Entropy of a five-state model with exclusions up to second neighbours on the square lattice

Each site of the infinite square lattice is in one of the states a, b, c, d, e. Horizontal, vertical and diagonal neighbours may not form the pairs bb, cc, dd, de or ee, in either order. All allowed configurations have weight 1. Bound κ = lim Z^(1/N), where Z sums these weights on a rectangle of N sites with free boundaries. The entropy per site is ln κ.

Bounds are rounded outwards (lower ones down, upper ones up), and the gaps between them come from the printed numbers.

Let λₙ and μₙ be the growth factors of Z per row on an open strip and on a cylinder, with rows of n sites. Building Z column by column instead uses a matrix S that is symmetric, because the weights are mirror symmetric. Rayleigh's principle for S, with half of a strip as trial vector, gives κ^(n−m) ≥ λₙ/λₘ for odd m < n, and tr Sⁿ gives κⁿ ≤ μₙ for even n (Calkin–Wilf).

Each growth factor is the top eigenvalue of a transfer matrix T. Rows equivalent under spatial symmetry, exchanging d with e or exchanging b with c form one class, as do those joined by a slash, which continue alike. Entry (i, j) sums the weights of all rows of class j that can follow one of class i. Rows that are forbidden, or that nothing can follow, are left out.

Strip of 1, on a, b, d: T = [1 2 2; 1 1 2; 1 2 0] has the characteristic factor x³ − 2x² − 7x − 2, so λ₁ ≈ 3.9173.
Strip of 2, on aa, ab, ad, bc, bd: T = [1 4 4 2 8; 1 2 4 0 4; 1 4 0 2 0; 1 0 4 0 0; 1 2 0 0 0] maps (41, 26, 21, 15, 11) to (347, 221, 175, 125, 93), so 175/21 ≤ λ₂ ≤ 221/26. Numerically, λ₂ ≈ 8.4379. Closing it changes nothing, so μ₂ = λ₂.
Strip of 3, on aaa, aab, aad, aba/bab, abc, abd, ada/dad/dae, adb, bac, bad, bcb, bcd, bdb/dbd/dbe, bdc: T = [1 4 4 4 4 8 6 8 2 8 2 8 12 4; 1 3 4 2 1 4 6 6 1 6 0 2 6 2; 1 4 2 4 4 4 0 0 2 4 2 4 0 0; 1 2 4 2 0 4 6 4 0 4 0 0 6 0; 1 1 4 0 0 0 6 2 0 2 0 0 0 0; 1 2 2 2 0 2 0 0 0 2 0 0 0 0; 1 4 0 4 4 0 0 0 2 0 2 0 0 0; 1 3 0 2 1 0 0 0 1 0 0 0 0 0; 1 2 4 0 0 0 6 4 1 4 0 0 0 2; 1 3 2 2 1 2 0 0 1 4 0 2 0 0; 1 0 4 0 0 0 6 0 0 0 0 0 0 0; 1 1 2 0 0 0 0 0 0 2 0 0 0 0; 1 2 0 2 0 0 0 0 0 0 0 0 0 0; 1 2 0 0 0 0 0 0 1 0 0 0 0 0] maps (33, 22, 18, 17, 10, 8, 12, 7, 14, 12, 8, 5, 5, 4) to (749, 495, 409, 393, 237, 187, 273, 157, 319, 267, 177, 115, 111, 91), so 177/8 ≤ λ₃ ≤ 237/10. Numerically, λ₃ ≈ 22.722.
Cylinder of 3, on aaa, aab, aad, abc, abd, bcd: T = [1 6 6 6 24 12; 1 3 6 0 12 0; 1 6 0 6 0 0; 1 0 6 0 0 0; 1 3 0 0 0 0; 1 0 0 0 0 0] maps (152, 82, 64, 39, 29, 11) to (2090, 1130, 878, 536, 398, 152), so 878/64 ≤ μ₃ ≤ 152/11. Numerically, μ₃ ≈ 13.750.
Cylinder of 4, on aaaa, aaab, aaad, aabc, aabd, abab, abac, abad, abcb, abcd, abdb, abdc, adad/adae, adbd/adbe, bcbc, bcbd, bdbd/bdbe, bdcd/bdce: T = [1 8 8 8 32 4 4 16 8 32 16 16 8 32 2 16 16 16; 1 5 8 2 20 2 1 10 1 8 8 4 8 20 0 2 8 4; 1 8 2 8 8 4 4 4 8 8 4 4 0 0 2 4 0 0; 1 2 8 1 8 0 0 4 0 4 0 0 8 8 0 0 0 0; 1 5 2 2 6 2 1 2 1 2 2 2 0 0 0 0 0 0; 1 4 8 0 16 2 0 8 0 0 8 0 8 16 0 0 8 0; 1 2 8 0 8 0 1 4 0 0 0 4 8 8 0 0 0 4; 1 5 2 2 4 2 1 4 1 4 2 0 0 0 0 2 0 0; 1 1 8 0 4 0 0 2 0 0 0 0 8 4 0 0 0 0; 1 2 2 1 2 0 0 2 0 2 0 0 0 0 0 0 0 0; 1 4 2 0 4 2 0 2 0 0 2 0 0 0 0 0 0 0; 1 2 2 0 4 0 1 0 0 0 0 2 0 0 0 0 0 0; 1 8 0 8 0 4 4 0 8 0 0 0 0 0 2 0 0 0; 1 5 0 2 0 2 1 0 1 0 0 0 0 0 0 0 0 0; 1 0 8 0 0 0 0 0 0 0 0 0 8 0 0 0 0 0; 1 1 2 0 0 0 0 2 0 0 0 0 0 0 0 0 0 0; 1 4 0 0 0 2 0 0 0 0 0 0 0 0 0 0 0 0; 1 2 0 0 0 0 1 0 0 0 0 0 0 0 0 0 0 0] maps (233, 129, 97, 65, 48, 102, 66, 49, 49, 23, 35, 23, 68, 31, 36, 15, 22, 13) to (10017, 5531, 4171, 2796, 2069, 4385, 2849, 2101, 2096, 990, 1507, 989, 2921, 1327, 1553, 654, 953, 557), so 2096/49 ≤ μ₄ ≤ 654/15. Numerically, μ₄ ≈ 42.974.

Each eigenvalue lies between a Rayleigh quotient and the largest ratio (Tv)ᵢ/vᵢ of a positive vector (Collatz–Wielandt), and what follows uses those enclosures unrounded, or the exact values. The table takes the best m, and gives the least gap so far in ln κ over the entropy, Δ ≈ 0.924 per site. The time at n = 5 includes finding μ₅.
n | m | κ ≥ | κ ≤ | gap/Δ | time
2 | 1 | 2.1540 | 2.9048 | 32% | <0.01 s
3 | 1 | 2.4084 | – | 20% | <0.01 s
4 | 3 | 2.4461 | 2.5604 | 4.9% | <0.01 s
5 | 3 | 2.4982 | – | 2.7% | 0.04 s
6 | 5 | 2.5009 | 2.5251 | 1.0% | 0.4 s
7 | 5 | 2.5134 | – | 0.50% | 0.5 s
8 | 5 | 2.5131 | 2.5191 | 0.25% | 15 s

Parity matters here: λ₃/λ₂ = 2.693 exceeds κ and μ₃^(1/3) = 2.396 is below κ. The trial vector may also weight the states a, b, c, d, e along each side of the strip: (2, 1, 1, 1, 1) lifts √(λ₃/λ₁) from 2.4084 to 2.5096, and (6, 3, 3, 1, 4) lifts √(λ₅/λ₃) from 2.4982 to 2.5172.

Altogether 2.5172 ≤ κ ≤ 2.5191, so 0.92314 ≤ ln κ ≤ 0.92391. With activities exp(∓0.2) for state a, μ₈ gives κ ≤ 2.2414 and κ ≤ 2.8423. By convexity, with κ ≥ 2.5172, its share ρ of the sites obeys 0.580 ≤ ρ ≤ 0.608.